Raising a lower bound with many small moment matrices: 6 electrons in 6 orbitals of digermane with its Ge2–H6, Ge2–H7 and Ge2–H8 bonds stretched to 3.50 Å

Digermane (Ge₂H₆, SMILES [GeH3][GeH3], with its heavy atoms numbered from the left), with its Ge2–H6, Ge2–H7 and Ge2–H8 bonds stretched from 1.50 to 3.50 Å. Bond lengths in Å: Ge1–Ge2 2.36. We keep 6 electrons in 6 delocalized RHF/def2-SVP orbitals, named by their main parts, and freeze the other 64. Filled in the mean field: 1 = σ(Ge1–Ge2), 2 = σ(H6–Ge2–H7) − σ(H7–Ge2–H8), 3 = σ(H6–Ge2–H7) + σ(H7–Ge2–H8). Empty: 4 = s(H6) + s(H7) + s(H8), 5 = σ*(Ge2–H6), 6 = p(Ge2).

Let a_p and b_p remove an up and a down electron from orbital p, and E_pq = a_p†a_q + b_p†b_q. Then H = Σ h_pq E_pq + ½ Σ (pq|rs) (E_pq E_rs − δ_qr E_ps) is defined by these rounded integrals, with h_pq = h_qp and (pq|rs) = (qp|rs) = (rs|pq). Any others are set to zero. That can drop small repulsion integrals, apart from their mean field, which we add to h. With that and the rounding, this H is only a model of the active space. Energies are in millihartree.
h11 = −1659, h22 = −1151, h33 = −1152, h44 = −1121, h55 = −1248, h66 = −1247, h12 = −1, h14 = −54, h24 = −4, h25 = −36, h26 = 81, h35 = −81, h36 = −36, h45 = 1, h46 = −2, h56 = −1
(11|11) = 454, (11|22) = 160, (11|33) = 158, (11|44) = 148, (11|55) = 265, (11|66) = 266, (22|22) = 263, (22|33) = 168, (22|44) = 236, (22|55) = 189, (22|66) = 206, (33|33) = 268, (33|44) = 236, (33|55) = 206, (33|66) = 188, (44|44) = 269, (44|55) = 194, (44|66) = 194, (55|55) = 307, (55|66) = 268, (66|66) = 307
(15|15) = 13, (16|16) = 13, (23|23) = 53, (24|24) = 116, (25|25) = 26, (26|26) = 46, (34|34) = 117, (35|35) = 46, (36|36) = 26, (45|45) = 43, (46|46) = 43, (56|56) = 19
(11|14) = 42, (11|25) = 28, (11|26) = −48, (11|35) = 49, (11|36) = 29, (22|12) = 15, (22|14) = −14, (22|24) = −71, (22|25) = −21, (22|26) = 35, (22|45) = 20, (22|46) = −37, (22|56) = −16, (33|12) = −13, (33|24) = 76, (33|35) = −36, (33|36) = −21, (33|45) = −21, (33|46) = 39, (33|56) = 17, (44|14) = −18, (44|25) = −20, (44|26) = 33, (44|35) = −33, (44|36) = −20, (55|14) = 12, (55|23) = 17, (55|24) = 12, (55|25) = 22, (55|26) = −40, (55|34) = 22, (55|35) = 37, (55|36) = 24, (55|45) = −14, (66|23) = −17, (66|24) = −14, (66|25) = 24, (66|26) = −37, (66|34) = −22, (66|35) = 40, (66|36) = 22, (66|45) = 14
(12|24) = −22, (13|23) = −12, (13|34) = −18, (14|26) = −14, (14|35) = 13, (23|25) = −20, (23|34) = 77, (23|36) = 19, (23|45) = −39, (23|46) = −22, (24|25) = 17, (24|26) = −31, (24|35) = −33, (24|36) = −18, (24|45) = −34, (24|46) = 57, (24|56) = 22, (25|26) = −18, (25|34) = −33, (25|35) = 19, (25|46) = 18, (26|34) = −18, (26|35) = −17, (26|36) = −19, (26|45) = 18, (34|35) = −18, (34|36) = 32, (34|45) = −58, (34|46) = −34, (34|56) = −13, (35|36) = 18, (35|45) = 19, (36|46) = −19, (46|56) = 14

E₀ is the lowest energy of this finite-basis H for 6 electrons with total spin 0. ⟨H⟩ is linear in the moments γ_pq = ⟨E_pq⟩ and Γ(pq|rs) = ⟨E_pq E_rs⟩ − δ_qr γ_ps, the spin-free one- and two-electron reduced density matrices (RDMs). As H is real, we can take the state to be real, with γ_pq = γ_qp and Γ(pq|rs) = Γ(rs|pq) = Γ(qp|sr). Minimizing ⟨H⟩ over all values of the moments that meet a chosen set of necessary conditions is a semidefinite program, and gives a lower bound (the variational 2-RDM method, or bootstrap).

Our operators are the excitations E_pq, the triplet excitations M_pq = √6 b_p†a_q, the singlet pairs S_pq = b_q a_p + b_p a_q, the triplet pairs T_pq = √6 a_q a_p, the hole pairs S† and T†, and c_p = √2 a_p and c†. The square roots only clear fractions. Averaging a state over all directions of its spin leaves γ and Γ unchanged, so we always do so, for trial states too. Then γ and Γ determine the averages of our operators' products. Normal ordering gives
⟨E_pq†E_rs⟩ = δ_pr γ_qs + Γ(qp|rs)
⟨S_pq†S_rs⟩ = Γ(pr|qs) + Γ(ps|qr)
⟨T_pq†T_rs⟩ = Γ(pr|qs) − Γ(ps|qr)
For holes, add 2δ_pq w_rs + 2δ_rs w_pq − δ_ps w_rq − δ_rq w_ps to each Γ(pq|rs), where w = δ − γ.

The N-representability conditions that we impose are:
- Sum rules, two for the number of electrons and one for the total spin: Σ γ_pp = 6, Σ_r Γ(pq|rr) = 5γ_pq and Σ_r Γ(pr|rq) = −γ_pq.
- Box bounds: 0 ≤ γ_pp ≤ 2, 0 ≤ Γ(pp|qq) ≤ 4, and any other γ is within ±1 and Γ within ±2.
- ⟨A†A⟩ ≥ 0 for each single operator A above.
- The square O†O has ⟨O†O⟩ ≥ 0 for every real combination O of the operators in a chosen basis, so that their moment matrix ⟨A†B⟩ is positive semidefinite. It has a block for each type of operator, and the constant 1 counts as type E. Complete blocks give the P (S, T), Q (S†, T†) and G (E, M) conditions.

This H is small enough to diagonalize, so we do that first. To make a trial state, we take the main kets of the exact lowest state, and optimize and round their amplitudes. This trial state, which we don't normalize, gives an upper bound. In its kets, pq creates the singlet pair a_p†b_q† + a_q†b_p†, and pp creates a_p†b_p†.
ψ = 50|11 22 33⟩ − 25|11 33 44⟩ − 23|11 22 44⟩ − 17|11 23 45⟩ + 15|11 33 46⟩ − 15|11 35 44⟩ − 14|11 22 46⟩ + 14|11 44 55⟩ + 13|11 26 44⟩ − 11|11 22 55⟩ + 10|11 44 66⟩ + 9|11 22 35⟩ − 8|11 22 36⟩ + 8|11 26 35⟩ − 7|11 33 66⟩ − 6|11 26 55⟩ − 5|11 24 55⟩ − 5|11 33 45⟩ − 5|11 34 55⟩ + 5|11 35 66⟩ + 4|11 22 34⟩ + 4|11 22 45⟩ − 4|11 23 44⟩ + 4|11 23 55⟩ + 4|11 24 66⟩ − 4|11 26 33⟩ + 4|11 34 56⟩ + 4|11 36 44⟩ − 3|11 22 56⟩ − 3|11 24 56⟩ − 3|11 25 33⟩ + 3|11 33 56⟩ + 3|11 34 66⟩ + 3|11 36 55⟩ − 3|11 55 66⟩ + 2|11 25 66⟩ + 2|11 26 45⟩ + |11 26 34⟩ + |14 22 33⟩
Its energy is U ≈ −5333.117, and its correlation energy, counted from its first ket, is 232. The orbitals hold 2.00, 1.21, 1.22, 0.86, 0.42 and 0.30 electrons, each rounded separately. By the gap we mean U minus the lower bound, and by a gain or loss a rise or fall of the lower bound. We also solve with complete blocks beforehand, and use that bound and E₀ to judge our progress and decide when to stop.

We start with these operators in the basis:
Complete blocks: M, S, T†
The bound is then −5607.8.

Small matrices are cheaper than large ones, so instead of enlarging that basis we now choose small sets of operators of one type, and require each set's own moment matrix to be positive semidefinite. Sets may overlap. A step can start a new set, extend one, or merge two, and its cost is the number of new entries below the diagonal. At each step we look for moves that would rule out the current minimizer, and shortlist them by cheap estimates that use ψ. We try each candidate by solving again, and keep the one that gains most for its cost. Those that we show or work through are picked afterwards: the best of each sort of move, and a random sample of the others. Choices are made before rounding, and ties or very near ties are broken arbitrarily. Gains, losses and computed bounds follow from the rounded gaps, so a very small gain or loss shows as zero. Moments, matrix entries, weights and other diagnostics are each rounded from unrounded values, so they can disagree in the last digits, or show as zero when small. Numbers are computed in floating point unless they are called proved. Proved bounds are rounded outwards, and the windows between them come from the printed numbers, as do percentages. By the minimizer we mean the optimal moments, taken near their analytic centre if they aren't unique.

The dual solution is a certificate: it writes ⟨H⟩ as the bound plus nonnegative terms, such as weighted squares. A term's slack is its value in ψ, so the slacks add up to the gap and show where the bound, or ψ, falls short. In a tight certificate, an operator's square can therefore have a large weight only if the operator nearly annihilates ψ. A certificate's split into squares isn't unique, so squares that we quote in different places can come from different splits.

Step 1. The gap is 274.7. We try 18 candidates, and show 5.
Terms with most slack, taking at most one from each block: the square of M45 + 0.46 M36 − 0.39 M35 − 0.39 M25 + … with weight 21 has 49; the square of T23† + 0.38 T24† − 0.36 T36† + 0.34 T35† + … with weight 19 has 30.
candidate | a violated O | ⟨O†O⟩ | in ψ | cost | gain
start {S11†, S14†} | S11† + 0.8 S14† | −0.70 | <0.001 | 1 | 11.6
start {S12†, S24†, S33†} | S24† + 0.7 S33† − 0.4 S12† | −0.74 | 0.54 | 3 | 12.1
start {S22†, S24†} | S24† − 0.7 S22† | −0.43 | 0.53 | 1 | 2.1
start {S23†, S34†} | S34† + 0.8 S23† | −0.63 | 0.33 | 1 | 10.0
start {T35, T36, T46} | T35 + 0.6 T36 − 0.6 T46 | −0.74 | 0.15 | 3 | 3.6
We start {S11†, S14†}.

Step 2. The gap is 263.1. We try 18 candidates, and show 7.
Slack in each block or other part of the certificate, leaving out any that rounds to zero: single operators 1, M 153, S 46, T† 63.
The off-diagonal moments that lower the minimizer's energy most, relative to ψ, are Γ(11|35) = −0.69 (0.09 in ψ; coefficient 98 in ⟨H⟩, counting every term with this moment), Γ(11|26) = 0.67 (0.06 in ψ; coefficient −96 in ⟨H⟩), Γ(23|43) = −0.33 (−0.07 in ψ; coefficient 154 in ⟨H⟩) and Γ(24|33) = −0.31 (−0.05 in ψ; coefficient 152 in ⟨H⟩).
The minimizer has Γ(24|66) = 0.16 (0.05 in ψ; coefficient −28 in ⟨H⟩) and Γ(26|62) = 0.15 (0.02 in ψ; coefficient 46 in ⟨H⟩). For A = T26, B = T46 and C = T12,
⟨A†A⟩ = Γ(22|66) − Γ(26|62) = 0
⟨A†B⟩ = Γ(24|66) − Γ(26|64) = 0.37, ⟨B†B⟩ = Γ(44|66) − Γ(46|64) = 0.53
⟨A†C⟩ = Γ(12|26) − Γ(16|22) = −0.07, ⟨B†C⟩ = Γ(14|26) − Γ(16|24) = 0.80, ⟨C†C⟩ = Γ(11|22) − Γ(12|21) = 3.50
So O = A − 0.6B + 0.2C has ⟨O†O⟩ = −0.33, against 0.24 in ψ.
candidate | a violated O | ⟨O†O⟩ | in ψ | cost | gain
add S55† to {S11†, S14†} | S11† + 0.3 S14† + 0.1 S55† | −0.041 | 0.026 | 2 | 0.6
start {S23†, S34†} | S34† + 0.8 S23† | −0.57 | 0.33 | 1 | 8.2
start {T12, T26, T46} | T26 − 0.6 T46 + 0.2 T12 | −0.33 | 0.24 | 3 | 1.0
start {T16, T26, T46} | T26 − 0.6 T46 + 0.4 T16 | −0.37 | 0.24 | 3 | 0.9
start {T25, T26, T46} | T26 − 0.6 T25 − 0.6 T46 | −0.60 | 0.35 | 3 | 1.8
start {T26, T36} | T26 − 0.5 T36 | −0.14 | 0.28 | 1 | 0.4
start {T35, T46} | T35 − 0.5 T46 | −0.24 | 0.16 | 1 | 0.5
We start {S23†, S34†}.

Step 3. The gap is 254.9. We try 18 candidates, and show 5.
The minimizer has γ35 = −0.27 (0.05 in ψ; coefficient −162 in ⟨H⟩) and Γ(23|43) = −0.19 (−0.07 in ψ; coefficient 154 in ⟨H⟩). For A = S24†, B = S33† and C = S35†,
⟨A†A⟩ = 2 − γ22 − γ44 + Γ(22|44) + Γ(24|42) = 0.14
⟨A†B⟩ = 2Γ(23|43) = −0.37, ⟨B†B⟩ = 4 − 4γ33 + 2Γ(33|33) = 0.42
⟨A†C⟩ = Γ(23|45) + Γ(25|43) = 0.24, ⟨B†C⟩ = −2γ35 + 2Γ(33|35) = 0.42, ⟨C†C⟩ = 2 − γ33 − γ55 + Γ(33|55) + Γ(35|53) = 0.76
So O = A + 0.8B − 0.6C has ⟨O†O⟩ = −0.60, against 0.47 in ψ.
candidate | a violated O | ⟨O†O⟩ | in ψ | cost | gain
add S45† to {S23†, S34†} | S34† + 0.8 S23† − 0.6 S45† | −0.38 | 0.18 | 2 | 11.7
start {E26, E35, E46} | E46 + 0.6 E26 + 0.6 E35 | −0.62 | 0.21 | 3 | 2.8
start {S22†, S24†, S26†} | S24† − 0.7 S22† − 0.5 S26† | −0.75 | 0.42 | 3 | 6.6
start {S22†, S24†, S44†} | S24† − 0.9 S22† − 0.5 S44† | −0.94 | 0.52 | 3 | 4.4
start {S24†, S33†, S35†} | S24† + 0.8 S33† − 0.6 S35† | −0.60 | 0.47 | 3 | 8.6
We add S45† to {S23†, S34†}.

Step 4. The gap is 243.2. We try 19 candidates, and show 5.
The minimizer has Γ(26|64) = −0.50 (−0.13 in ψ; coefficient 0 in ⟨H⟩), Γ(46|64) = −0.33 (0.01 in ψ; coefficient 43 in ⟨H⟩), γ55 = 0.43, γ66 = 0.48, Γ(26|55) = 0.40, Γ(26|62) = 0.03, Γ(46|55) = 0.07 and Γ(55|55) = 0.18. For O = E46 + 0.8 E26 − 0.4 E55,
⟨O†O⟩ = [γ66 + Γ(46|64)] + 0.64[γ66 + Γ(26|62)] + 0.16[γ55 + Γ(55|55)] + 1.6Γ(26|64) − 0.8Γ(46|55) − 0.64Γ(26|55) = 0.15 + 0.33 + 0.10 − 0.80 − 0.06 − 0.26 = −0.54, against 0.28 in ψ.
candidate | a violated O | ⟨O†O⟩ | in ψ | cost | gain
add S36† to {S23†, S34†, S45†} | S34† + 0.7 S23† + 0.4 S36† − 0.4 S45† | −0.13 | 0.12 | 3 | 4.4
start {E26, E46, E55} | E46 + 0.8 E26 − 0.4 E55 | −0.54 | 0.28 | 3 | 2.4
start {S22†, S24†, S26†} | S24† − 0.7 S22† − 0.5 S26† | −0.80 | 0.42 | 3 | 8.0
start {S24†, S33†, S35†} | S24† + 0.7 S33† − 0.5 S35† | −0.25 | 0.37 | 3 | 2.4
start {T26, T36, T45} | T36 − T45 − 0.9 T26 | −1.3 | 0.38 | 3 | 2.0
We start {S22†, S24†, S26†}.

Step 5. The gap is 235.2. We try 18 candidates, and show 8.
candidate | a violated O | ⟨O†O⟩ | in ψ | cost | gain
add S36† to {S23†, S34†, S45†} | S34† + 0.7 S23† + 0.5 S36† − 0.4 S45† | −0.15 | 0.15 | 3 | 5.0
add S44† to {S22†, S24†, S26†} | S24† − 0.7 S22† − 0.7 S26† − 0.6 S44† | −0.48 | 0.36 | 3 | 4.4
add S46† to {S22†, S24†, S26†} | S24† − 0.6 S22† − 0.4 S26† + 0.4 S46† | −0.19 | 0.25 | 3 | 3.5
start {E22, E26, E46} | E46 + 0.8 E26 − 0.3 E22 | −0.63 | 0.41 | 3 | 3.8
start {E35, E46} | E46 + 0.8 E35 | −0.38 | 0.34 | 1 | 0.9
start {E36, E45} | E45 + 0.7 E36 | −0.46 | 0.34 | 1 | 1.8
start {T25, T45} | T25 + 0.6 T45 | −0.38 | 0.35 | 1 | 0.9
start {T36, T56} | T56 + 0.8 T36 | −1.3 | 0.14 | 1 | 6.0
We start {T36, T56}.

Step 6. The gap is 229.2. We try 18 candidates, and show 7.
candidate | a violated O | ⟨O†O⟩ | in ψ | cost | gain
add S46† to {S23†, S34†, S45†} | S34† + 0.8 S23† − 0.5 S45† − 0.4 S46† | −0.13 | 0.20 | 3 | 4.4
add S44† to {S22†, S24†, S26†} | S24† − 0.8 S22† − 0.7 S26† − 0.6 S44† | −0.61 | 0.36 | 3 | 6.1
add T25 to {T36, T56} | T25 + 0.9 T56 | −0.84 | 0.30 | 2 | 3.7
start {E25, E45} | E45 − 0.5 E25 | −0.24 | 0.33 | 1 | 1.3
start {E26, E45} | E45 − 0.6 E26 | −0.26 | 0.58 | 1 | 1.0
start {E36, E45} | E45 + 0.7 E36 | −0.50 | 0.34 | 1 | 2.3
start {T25, T56} | T25 + 0.9 T56 | −0.84 | 0.30 | 1 | 2.2
We start {E36, E45}.

Step 7. The gap is 226.9. We try 19 candidates, and show 7.
The minimizer has Γ(26|55) = 0.44 (0.12 in ψ; coefficient −80 in ⟨H⟩), Γ(25|56) = −0.32 (−0.04 in ψ; coefficient 0 in ⟨H⟩), Γ(25|52) = 0.05 (−0.17 in ψ; coefficient 26 in ⟨H⟩), Γ(22|55) = 0.32, Γ(55|66) = 0.37 and Γ(56|65) = −0.13. For O = T25 + 0.9 T56,
⟨O†O⟩ = [Γ(22|55) − Γ(25|52)] + 0.81[Γ(55|66) − Γ(56|65)] + 1.8[Γ(25|56) − Γ(26|55)] = 0.27 + 0.41 − 1.37 = −0.69, against 0.30 in ψ.
candidate | a violated O | ⟨O†O⟩ | in ψ | cost | gain
merge {S23†, S34†, S45†} and {S22†, S24†, S26†} | S24† − 0.6 S22† − 0.5 S26† − 0.4 S45† | −0.15 | 0.36 | 9 | 7.4
add S36† to {S23†, S34†, S45†} | S34† + 0.7 S23† + 0.5 S36† − 0.4 S45† | −0.17 | 0.15 | 3 | 5.2
add S46† to {S23†, S34†, S45†} | S34† + 0.8 S23† − 0.5 S45† − 0.4 S46† | −0.15 | 0.20 | 3 | 4.8
add S44† to {S22†, S24†, S26†} | S24† − 0.8 S22† − 0.7 S26† − 0.7 S44† | −0.69 | 0.44 | 3 | 6.6
add T25 to {T36, T56} | T25 + 0.9 T56 | −0.69 | 0.30 | 2 | 3.0
start {T25, T26, T46} | T25 + 0.9 T46 − 0.8 T26 | −1.5 | 0.68 | 3 | 2.5
start {T25, T56} | T25 + 0.9 T56 | −0.69 | 0.30 | 1 | 1.5
We add S44† to {S22†, S24†, S26†}.

Step 8. The gap is 220.3. We try 18 candidates, and show 6.
The minimizer has Γ(26|54) = 0.49 (−0.01 in ψ; coefficient 36 in ⟨H⟩) and Γ(24|56) = −0.43 (−0.01 in ψ; coefficient 44 in ⟨H⟩). For A = T25, B = T56 and C = T46,
⟨A†A⟩ = Γ(22|55) − Γ(25|52) = 0.32
⟨A†B⟩ = Γ(25|56) − Γ(26|55) = −0.79, ⟨B†B⟩ = Γ(55|66) − Γ(56|65) = 0.50
⟨A†C⟩ = Γ(24|56) − Γ(26|54) = −0.91, ⟨B†C⟩ = Γ(45|66) − Γ(46|65) = 0.10, ⟨C†C⟩ = Γ(44|66) − Γ(46|64) = 1.00
So O = A + 0.6B + 0.5C has ⟨O†O⟩ = −1.0, against 0.41 in ψ.
candidate | a violated O | ⟨O†O⟩ | in ψ | cost | gain
merge {S23†, S34†, S45†} and {S22†, S24†, S26†, S44†} | S24† − 0.9 S22† − 0.8 S26† + 0.8 S34† − 0.6 S45† − 0.5 S44† | −0.55 | 0.44 | 12 | 12.1
add E32 to {E36, E45} | E45 − 0.8 E32 + 0.8 E36 | −0.57 | 0.32 | 2 | 3.0
add S25† to {S23†, S34†, S45†} | S34† + 0.8 S23† − 0.5 S25† − 0.4 S45† | −0.23 | 0.13 | 3 | 7.2
add S36† to {S23†, S34†, S45†} | S34† + 0.7 S23† + 0.5 S36† − 0.4 S45† | −0.20 | 0.15 | 3 | 5.9
start {T25, T46, T56} | T25 + 0.6 T56 + 0.5 T46 | −1.0 | 0.41 | 3 | 2.7
start {T25, T56} | T25 + 0.9 T56 | −0.68 | 0.30 | 1 | 1.2
We add S25† to {S23†, S34†, S45†}.

Step 9. The gap is 213.1. We try 18 candidates, and show 8.
candidate | a violated O | ⟨O†O⟩ | in ψ | cost | gain
add E32 to {E36, E45} | E45 − 0.7 E32 + 0.7 E36 | −0.47 | 0.29 | 2 | 2.4
add S13† to {S23†, S25†, S34†, S45†} | S23† + S34† − 0.9 S13† − 0.8 S45† | −0.31 | 0.25 | 4 | 4.2
add S36† to {S23†, S25†, S34†, S45†} | S34† + 0.7 S23† + 0.5 S36† − 0.4 S45† | −0.13 | 0.15 | 4 | 5.5
add S46† to {S23†, S25†, S34†, S45†} | S34† + 0.7 S23† − 0.4 S45† − 0.3 S25† − 0.3 S46† | −0.12 | 0.11 | 4 | 4.3
add T25 to {T36, T56} | T56 + 0.9 T25 | −1.0 | 0.22 | 2 | 7.1
add T45 to {T36, T56} | T36 + 0.8 T56 − 0.6 T45 | −0.71 | 0.10 | 2 | 2.8
start {E11, E26, E33} | E33 − 0.9 E11 + 0.9 E26 | −0.49 | 1.1 | 3 | 1.3
start {T25, T56} | T56 + 0.9 T25 | −1.0 | 0.22 | 1 | 2.1
We add T25 to {T36, T56}.

Step 10. The gap is 206.0. We try 20 candidates, and show 7.
Terms with most slack: the square of M36 + 0.76 M45 − 0.7 M35 − 0.68 M32 + … with weight 8.8 has 39; the square of T23† + 0.58 T24† + 0.51 T35† − 0.51 T36† + … with weight 8.2 has 20.
The minimizer has γ66 = 0.60 (0.30 in ψ) and Γ(24|33) = −0.19 (−0.05 in ψ; coefficient 152 in ⟨H⟩). For A = S34†, B = S36† and C = S23†,
⟨A†A⟩ = 2 − γ33 − γ44 + Γ(33|44) + Γ(34|43) = 0.33
⟨A†B⟩ = −γ46 + Γ(33|46) + Γ(34|63) = −0.372, ⟨B†B⟩ = 2 − γ33 − γ66 + Γ(33|66) + Γ(36|63) = 0.59
⟨A†C⟩ = −γ24 + Γ(23|34) + Γ(24|33) = −0.25, ⟨B†C⟩ = −γ26 + Γ(23|36) + Γ(26|33) = −0.13, ⟨C†C⟩ = 2 − γ22 − γ33 + Γ(22|33) + Γ(23|32) = 0.63
So O = A + 0.7B + 0.5C has ⟨O†O⟩ = −0.085, against 0.29 in ψ.
candidate | a violated O | ⟨O†O⟩ | in ψ | cost | gain
merge {S22†, S24†, S26†, S44†} and {S23†, S25†, S34†, S45†} | S34† + 0.7 S23† − 0.4 S45† − 0.3 S26† − 0.3 S44† − 0.2 S25† | −0.10 | 0.29 | 16 | 10.1
add E46 to {E36, E45} | E45 + 0.9 E36 + 0.9 E46 | −0.43 | 0.50 | 2 | 1.1
add S25† to {S22†, S24†, S26†, S44†} | S24† − 0.9 S22† − 0.8 S26† + 0.6 S25† − 0.5 S44† | −0.35 | 0.38 | 4 | 3.8
add S46† to {S22†, S24†, S26†, S44†} | S24† − 0.6 S22† − 0.6 S26† + 0.5 S46† − 0.3 S44† | −0.20 | 0.18 | 4 | 4.0
add S36† to {S23†, S25†, S34†, S45†} | S34† + 0.6 S23† + 0.6 S36† − 0.3 S45† | −0.18 | 0.19 | 4 | 8.9
start {E14, E53, E62} | E14 + 0.5 E53 − 0.5 E62 | −0.50 | 0.63 | 3 | 2.0
start {E22, E33, E64} | E22 − 0.9 E33 − 0.8 E64 | −0.45 | 1.2 | 3 | 0.9
We add S36† to {S23†, S25†, S34†, S45†}.

Step 11. The gap is 197.1. We try 18 candidates, and show 6.
Slack by part: E 1, M 112, S 20, S† 15, T 1, T† 48.
The minimizer has Γ(14|26) = 0.81 (0.00 in ψ; coefficient −28 in ⟨H⟩), Γ(14|35) = −0.76 (0.00 in ψ; coefficient 26 in ⟨H⟩), γ22 = 1.08, γ33 = 1.23, γ44 = 0.97, Γ(14|41) = −0.53, Γ(26|53) = −0.12, Γ(26|62) = −0.16 and Γ(35|53) = −0.13. For O = E14 − 0.6 E62 + 0.5 E53,
⟨O†O⟩ = [γ44 + Γ(14|41)] + 0.36[γ22 + Γ(26|62)] + 0.25[γ33 + Γ(35|53)] − 1.2Γ(14|26) + Γ(14|35) − 0.6Γ(26|53) = 0.44 + 0.33 + 0.28 − 0.97 − 0.76 + 0.07 = −0.61, against 0.77 in ψ.
candidate | a violated O | ⟨O†O⟩ | in ψ | cost | gain
add S45† to {S22†, S24†, S26†, S44†} | S24† − 0.6 S22† − 0.6 S26† − 0.4 S44† − 0.4 S45† | −0.14 | 0.26 | 4 | 2.7
add S46† to {S23†, S25†, S34†, S36†, S45†} | S34† + 0.7 S23† − 0.4 S45† − 0.4 S46† − 0.3 S25† | −0.10 | 0.15 | 5 | 6.1
start {E14, E53, E62} | E14 − 0.6 E62 + 0.5 E53 | −0.61 | 0.77 | 3 | 2.4
start {E14, E62} | E14 − 0.7 E62 | −0.25 | 0.60 | 1 | 0.4
start {E25, E45, E46} | E45 − 0.8 E25 + 0.8 E46 | −0.71 | 0.40 | 3 | 1.8
start {E26, E41} | E26 − 0.7 E41 | −0.22 | 0.88 | 1 | 0.3
We add S46† to {S23†, S25†, S34†, S36†, S45†}.

Step 12. The gap is 191.0. We try 19 candidates, and show 6.
Off the diagonal, the energy is lowered most by Γ(11|35) = −0.37 (0.09 in ψ; coefficient 98 in ⟨H⟩), Γ(11|26) = 0.44 (0.06 in ψ; coefficient −96 in ⟨H⟩), Γ(14|26) = 0.83 (0.00 in ψ; coefficient −28 in ⟨H⟩) and Γ(24|33) = −0.20 (−0.05 in ψ; coefficient 152 in ⟨H⟩).
The minimizer has Γ(45|54) = −0.42 (0.03 in ψ; coefficient 43 in ⟨H⟩), Γ(46|64) = −0.44 (0.01 in ψ; coefficient 43 in ⟨H⟩), Γ(36|64) = −0.21 (0.03 in ψ; coefficient −38 in ⟨H⟩), γ55 = 0.66, γ56 = −0.03, γ66 = 0.57, Γ(36|54) = −0.35, Γ(36|63) = −0.04 and Γ(45|64) = −0.11. For O = E45 + E46 + 0.8 E36,
⟨O†O⟩ = [γ55 + Γ(45|54)] + [γ66 + Γ(46|64)] + 0.64[γ66 + Γ(36|63)] + 2[γ56 + Γ(45|64)] + 1.6Γ(36|54) + 1.6Γ(36|64) = 0.24 + 0.13 + 0.34 − 0.28 − 0.56 − 0.34 = −0.47, against 0.54 in ψ.
candidate | a violated O | ⟨O†O⟩ | in ψ | cost | gain
add E26 to {E36, E45} | E45 − 0.6 E26 + 0.6 E36 | −0.36 | 0.47 | 2 | 1.2
add E46 to {E36, E45} | E45 + E46 + 0.8 E36 | −0.47 | 0.54 | 2 | 0.9
add S46† to {S22†, S24†, S26†, S44†} | S24† − 0.7 S22† − 0.6 S26† + 0.5 S46† − 0.4 S44† | −0.23 | 0.17 | 4 | 4.3
start {E25, E45, E46} | E45 + E46 − 0.9 E25 | −0.91 | 0.49 | 3 | 1.7
start {E26, E46} | E46 + 0.7 E26 | −0.39 | 0.28 | 1 | 1.5
start {E35, E46} | E46 + 0.7 E35 | −0.44 | 0.30 | 1 | 1.2
We start {E26, E46}.

Steps 13 to 31, showing only what we keep:
step | gap | choice | cost | gain
13 | 189.5 | add E41 to {E26, E46} | 2 | 2.6
14 | 186.9 | add E53 to {E26, E41, E46} | 3 | 4.0
15 | 182.9 | add S46† to {S22†, S24†, S26†, S44†} | 4 | 5.0
16 | 177.9 | add E14 to {E26, E41, E46, E53} | 4 | 4.7
17 | 173.2 | start {E35, E46} | 1 | 1.1
18 | 172.1 | add E25 to {E36, E45} | 2 | 2.4
19 | 169.7 | add S25† to {S22†, S24†, S26†, S44†, S46†} | 5 | 6.1
20 | 163.6 | start {T24, T26} | 1 | 1.3
21 | 162.3 | add E35 to {E25, E36, E45} | 3 | 2.9
22 | 159.4 | add S35† to {S23†, S25†, S34†, S36†, S45†, S46†} | 6 | 5.3
23 | 154.1 | add E41 to {E35, E46} | 2 | 1.5
24 | 152.6 | add E23 to {E25, E35, E36, E45} | 4 | 2.9
25 | 149.7 | start {T26, T56} | 1 | 0.8
26 | 148.9 | add S26† to {S23†, S25†, S34†, S35†, S36†, S45†, S46†} | 7 | 5.4
27 | 143.5 | add T35 to {T26, T56} | 2 | 2.0
28 | 141.5 | add S45† to {S22†, S24†, S25†, S26†, S44†, S46†} | 6 | 4.2
29 | 137.3 | merge {E14, E26, E41, E46, E53} and {E35, E41, E46} | 3 | 1.9
30 | 135.4 | add E62 to {E14, E26, E35, E41, E46, E53} | 6 | 7.1
31 | 128.3 | add E32 to {E23, E25, E35, E36, E45} | 5 | 3.5

We stop here to keep the program small. We end with 8 sets and 93 entries, for which the bound is −5457.9 and the gap is 124.8:
set | loss if removed
E14, E26, E35, E41, E46, E53, E62 | 40.9
E23, E25, E32, E35, E36, E45 | 21.9
S11†, S14† | 4.8
S23†, S25†, S26†, S34†, S35†, S36†, S45†, S46† | 107.4
S22†, S24†, S25†, S26†, S44†, S45†, S46† | 67.6
T25, T36, T56 | 10.0
T24, T26 | 0.1
T26, T35, T56 | 4.2
Merging all the sets of each type would take 159 entries and leave a gap of 114.9.

Completing every block, which gives all of P, Q and G, would leave a gap of 25.21. Adding the T1 and T2 conditions as well, ⟨O†O + OO†⟩ ≥ 0 for every cubic O, would leave 4.68.

The sum-of-squares certificate for the conditions that we chose, rounded to rational numbers and verified in exact arithmetic, proves E₀ ≥ −5457.9. These are some of its main squares:
weight | operator | slack
108 | S34† + 0.62 S23† − 0.41 S45† − 0.32 S25† + … | 6
86 | S24 + 0.49 S46 + 0.42 S33 − 0.38 S35 + … | 6
37 | S24† − 0.71 S22† − 0.53 S26† + 0.4 S25† + … | 2
36 | S44 − 0.68 S35 + 0.66 S33 + 0.65 S22 + … | 3
31 | M14 + 0.39 M33 + 0.37 M22 + 0.3 M44 + … | 3
19 | S55 + 0.49 S35 + 0.45 S34 + 0.39 S23 + … | 2
To see why S44 and S22 go together, note that S44|11 33 44⟩ = S22|11 22 33⟩. These kets have amplitudes −25 and 50 in ψ, so they cancel in S44 + 0.5 S22. Its square averages to 0.75 in ψ, against 1.1 for S44 alone.
Since M14 puts an electron into the nearly full σ(Ge1–Ge2), it nearly annihilates ψ, and its square averages to about 0 there.

With the trial state, we have proved −5457.9 ≤ E₀ ≤ −5333.1, a window of 124.8, or 54% of ψ's correlation energy. Our earlier diagonalization gave E₀ ≈ −5336.6, so the lower bound is off by 121.3 and the upper by 3.5.